Barta's rule for spinless fermions on a sawtooth ring of three triangles

The bonds ⟨ij⟩ are 1–2, 1–3, 1–5, 1–6, 2–3, 3–4, 3–5, 4–5, 5–6. N fermions have H = Σ [V nᵢnⱼ − t(cᵢ†cⱼ + cⱼ†cᵢ)]. Does Barta's rule, that E₀ ≥ min Hψ/ψ for positive ψ, apply to the lowest level E₀ of the sector named? Enclose that level.
  (a) N = 4; t = −1; V = 1; even under the site swap (1 3)(4 6)
  (b) N = 4; t = −1; V = −2; even under the site swap (1 3)(4 6)

Bounds are rounded outwards (lower ones down, upper ones up). Percentages come from the rounded numbers as printed.

(a) Label each site by its occupation, and order the creation operators by site. A symmetry relabels them, and reordering gives a sign. The amplitudes (with their weights) are ψ₁ on 111100 (2), ψ₂ on 110110 (2), ψ₃ on 110101 (2), ψ₄ on 110011 (2), ψ₅ on 101110 (2), ψ₆ on 101101 (1), ψ₇ on 100111 (2). Configurations unrelated to these vanish in this sector. The weight w counts the configurations that share an amplitude, up to a sign. H is symmetric for the squared norm Σ wψ², and ⟨H⟩ = Σ wψ(Hψ)/Σ wψ². Now
  (Hψ)₁ = 4ψ₁ − ψ₂ − ψ₃ − ψ₄
  (Hψ)₂ = −ψ₁ + 3ψ₂ + ψ₃ − ψ₄ + ψ₅
  (Hψ)₃ = −ψ₁ + ψ₂ + ψ₃ + ψ₄ + ψ₆
  (Hψ)₄ = −ψ₁ − ψ₂ + ψ₃ + 4ψ₄ + ψ₅
  (Hψ)₅ = ψ₂ + ψ₄ + 5ψ₅ + ψ₆ + ψ₇
  (Hψ)₆ = 2ψ₃ + 2ψ₅ + 3ψ₆ − 2ψ₇
  (Hψ)₇ = ψ₅ − ψ₆ + 3ψ₇
The rule needs every off-diagonal element of H to be negative or zero. Around ψ₂ → ψ₁ → ψ₃ → ψ₂ the elements are −1, −1, 1. An odd number are positive, and changing the signs of amplitudes keeps the elements' product. So they cannot all be made negative, and the rule does not apply.

For an upper bound, ψ = (0, −5, 11, −4, 4, −10, −4) has Hψ = (−2, 4, −8, 4, −3, 8, 2) and ⟨H⟩ = (−40 − 176 − 32 − 24 − 80 − 16)/(50 + 242 + 32 + 32 + 100 + 32) = −46/61 ≤ −0.7540. Yet (3, 1, 1, 1, 3, 3, 1) goes to (9, 3, 3, 4, 21, 15, 3), from which the rule would give the false E₀ ≥ 3.

Making every off-diagonal element negative can only lower E₀, as replacing ψ by |ψ| shows, and then the rule holds. That matrix maps (5, 6, 11, 5, 4, 9, 4) to (−2, −7, −14, −6, −4, −11, −1), so E₀ ≥ −14/11 ≥ −1.2728. Completing squares keeps the signs:
  ⟨ψ|H + 1|ψ⟩ = (1/2)(ψ₅ − ψ₆ + 4ψ₇)² + (1/14)(4ψ₃ + 5ψ₅ + 7ψ₆)² + (2/5)(5ψ₁ − ψ₂ − ψ₃ − ψ₄)² + (2/95)(19ψ₂ + 4ψ₃ − 6ψ₄ + 5ψ₅)² + (1/798)(20ψ₃ + 84ψ₄ + 25ψ₅)² + (2/357)(17ψ₃ − 26ψ₅)² + (157/34)ψ₅² ≥ 0,
so E₀ ≥ −1.

Hence −1 ≤ E₀ ≤ −0.7540, a gap of 8.9% of the trial energy's depth below the best unsymmetrized configuration (at 2). Numerically (uncertified) E₀ ≈ −0.7591, so the lower bound has 98% of the slack.

(b) Now
  (Hψ)₁ = −8ψ₁ − ψ₂ − ψ₃ − ψ₄
  (Hψ)₂ = −ψ₁ − 6ψ₂ + ψ₃ − ψ₄ + ψ₅
  (Hψ)₃ = −ψ₁ + ψ₂ − 5ψ₃ + ψ₄ + ψ₆
  (Hψ)₄ = −ψ₁ − ψ₂ + ψ₃ − 8ψ₄ + ψ₅
  (Hψ)₅ = ψ₂ + ψ₄ − 10ψ₅ + ψ₆ + ψ₇
  (Hψ)₆ = 2ψ₃ + 2ψ₅ − 6ψ₆ − 2ψ₇
  (Hψ)₇ = ψ₅ − ψ₆ − 9ψ₇
Around ψ₂ → ψ₁ → ψ₃ → ψ₂ the elements are −1, −1, 1, so again the rule does not apply.

For an upper bound, ψ = (−1, −2, 1, −3, 7, −4, −4) has Hψ = (12, 24, −13, 35, −83, 48, 47) and ⟨H⟩ = (−24 − 96 − 26 − 210 − 1162 − 192 − 376)/(2 + 8 + 2 + 18 + 98 + 16 + 32) = −1043/88 ≤ −11.8522. Yet (3, 1, 1, 1, 2, 1, 1) goes to (−27, −7, −5, −9, −16, −2, −8), from which the rule would give the false E₀ ≥ −9.

With its off-diagonal elements made negative, H maps (4, 4, 3, 6, 11, 7, 6) to (−45, −48, −36, −70, −133, −82, −72), so E₀ ≥ −133/11 ≥ −12.0910. Better,
  ⟨ψ|H + 12|ψ⟩ = (2/3)(ψ₅ − ψ₆ + 3ψ₇)² + (1/12)(3ψ₃ + 4ψ₅ + 8ψ₆)² + (1/2)(2ψ₂ − ψ₃ + 2ψ₄ + 2ψ₅)² + (1/2)(4ψ₁ − ψ₂ − ψ₃ − ψ₄)² + (1/22)(−9ψ₂ + 5ψ₃ + 11ψ₄)² + (1/176)(32ψ₂ + 25ψ₃)² + (121/16)ψ₃² ≥ 0,
so E₀ ≥ −12.

Hence −12 ≤ E₀ ≤ −11.8522, a gap of 8.0% of the trial energy's depth below the best unsymmetrized configuration (at −10). Numerically E₀ ≈ −11.8563, so the lower bound has 97% of the slack.